Frustrating spins 1/2 on a butterfly with four outer sites

All 8 sites have spin s = 1/2. H = Σ J Sᵢ·Sⱼ over 13 bonds:
J = 3 on 3–5, 3–7, 4–6, 4–8
J = 1 on 1–4, 1–5, 2–4, 2–7
J = x on 1–2, 1–3, 1–6, 2–3, 2–8
As x rises from 0, bound the first point x* at which the ground state's total spin changes.

Bounds are rounded outwards (lower ones down, upper ones up), and the intercepts and slopes of the states' lines are rounded up. Percentages come from the printed bounds.

Write H = A + xB. For x ≤ 0, Lieb–Mattis applies to the sublattices {1,2,3,6,8} and {4,5,7}, of spins 5×1/2 = 5/2 and 3×1/2 = 3/2, so S = 1. Let E be the lowest energy with S = 1, and F that of the other 4 sectors. Certified diagonalization (<0.1 s) gives, at x = 0:
S | multiplets | energy ≥ | slope ⟨B⟩ ≤
0 | 14 | −6.486 | 0.024
1 | 28 | −6.996 | 0.983
2 | 20 | −6.000 | 0.662
3 | 7 | −1.305 | 1.192
4 | 1 | 3.999 | 1.251

Split B into solvable pieces, with S(…) summing spins:
  0.5 S₁·S(2,3,6) ≥ −0.5×(1/2)×(3/2 + 1) = −0.625; likewise S₂·S(1,3,8)
  0.5 S₁·S(3,6) ≥ −0.5×(1/2)×(1 + 1) = −0.5; likewise S₂·S(3,8)
Pairs in several pieces get their full J: 2×0.5 = 1 on 1–2, 1–3, 1–6 (and pairs equivalent by symmetry). So B ≥ −2×0.625 − 2×0.5 = −2.25. By Weyl, F ≥ −6.486 − 2.25x while E's state at x = 0 gives E ≤ −6.995 + 0.983x, so x* ≥ 0.509/3.233 ≥ 0.157.

E and F are concave, so they lie above their chords and below their states' lines ⟨A⟩ + x⟨B⟩. The spin holds while one of E's lines is under F's chords, and has changed once one of F's lines is under E's chords. A coarse scan first finds the spin changed at x = 1, so start there.
x = 1: E ≥ −6.905 with line −6.031 − 0.873x, and F ≥ −6.931 (S = 0) with line −6.026 − 0.904x.
  −6.995 + 0.983x minus F's chord is −0.509 at 0 and 0.919 at 1, so x* ≥ 1×0.509/1.428 ≥ 0.35.
  −6.026 − 0.904x minus E's chord is 0.97 at 0 and −0.025 at 1, so x* ≤ 1×0.97/0.995 ≤ 0.98.
x = 0.5: E ≥ −6.529 with line −6.96 + 0.863x, and F ≥ −6.506 (S = 0) with line −6.45 − 0.11x.
  [0, 0.5] is safe: at worst, at 0.5, −6.528 < −6.506.
  −6.96 + 0.863x minus F's chord is −0.0225 at 0.5 and 0.834 at 1, so x* ≥ 0.5 + 0.5×0.0225/0.8565 ≥ 0.51.
  −6.026 − 0.904x minus E's chord is 0.051 at 0.5 and −0.025 at 1, so x* ≤ 0.5 + 0.5×0.051/0.076 ≤ 0.84.
x = 0.7: E ≥ −6.647 with line −6.054 − 0.846x, and F ≥ −6.663 (S = 0) with line −6.042 − 0.885x.
  −6.042 − 0.885x minus E's chord is 0.0445 at 0.5 and −0.0145 at 0.7, so x* ≤ 0.5 + 0.2×0.0445/0.059 ≤ 0.66.
x = 0.6: E ≥ −6.563 with line −6.061 − 0.835x, and F ≥ −6.575 (S = 0) with line −6.048 − 0.876x.
  −6.96 + 0.863x minus F's chord is −0.0225 at 0.5 and 0.1328 at 0.6, so x* ≥ 0.5 + 0.1×0.0225/0.1553 ≥ 0.514.
  −6.048 − 0.876x minus E's chord is 0.043 at 0.5 and −0.0106 at 0.6, so x* ≤ 0.5 + 0.1×0.043/0.0536 ≤ 0.581.
x = 0.55: E ≥ −6.5208 with line −6.0643 − 0.8298x, and F ≥ −6.5305 (S = 0) with line −6.0508 − 0.872x.
  −6.96 + 0.863x minus F's chord is −0.0225 at 0.5 and 0.04515 at 0.55, so x* ≥ 0.5 + 0.05×0.0225/0.06765 ≥ 0.516.
  −6.0508 − 0.872x minus E's chord is 0.0422 at 0.5 and −0.0096 at 0.55, so x* ≤ 0.5 + 0.05×0.0422/0.0518 ≤ 0.541.
x = 0.53: E ≥ −6.5042 with line −6.0656 − 0.8274x, and F ≥ −6.5131 (S = 0) with line −6.0519 − 0.87x.
  −6.96 + 0.863x minus F's chord is −0.0225 at 0.5 and 0.01049 at 0.53, so x* ≥ 0.5 + 0.03×0.0225/0.03299 ≥ 0.5204.
  −6.0519 − 0.87x minus E's chord is 0.0421 at 0.5 and −0.0088 at 0.53, so x* ≤ 0.5 + 0.03×0.0421/0.0509 ≤ 0.5249.
x = 0.523: E ≥ −6.5091 with line −6.9547 + 0.8522x, and F ≥ −6.508 (S = 0) with line −6.4466 − 0.1173x.
  [0.5, 0.523] is safe: at worst, at 0.523, −6.5089 < −6.5080.
  −6.9547 + 0.8522x minus F's chord is −0.0009994 at 0.523 and 0.010066 at 0.53, so x* ≥ 0.523 + 0.007×0.0009994/0.0110654 ≥ 0.5236.
  −6.0519 − 0.87x minus E's chord is 0.00219 at 0.523 and −0.0088 at 0.53, so x* ≤ 0.523 + 0.007×0.00219/0.01099 ≤ 0.5244.

So 0.5236 ≤ x* ≤ 0.5244. The width is 0.15% of the lower end, and Weyl's bound reached 30% of that end. To first order in x, S = 0 would cross at (−6.486 + 6.996)/(0.983 − 0.024) ≈ 0.532. Classical spins start to cant near 0.420. Further diagonalization finds a ground state with S = 0 at x = 0.526, 1, 1.5, 2 and 3; S = 1 at x = 5 and 10.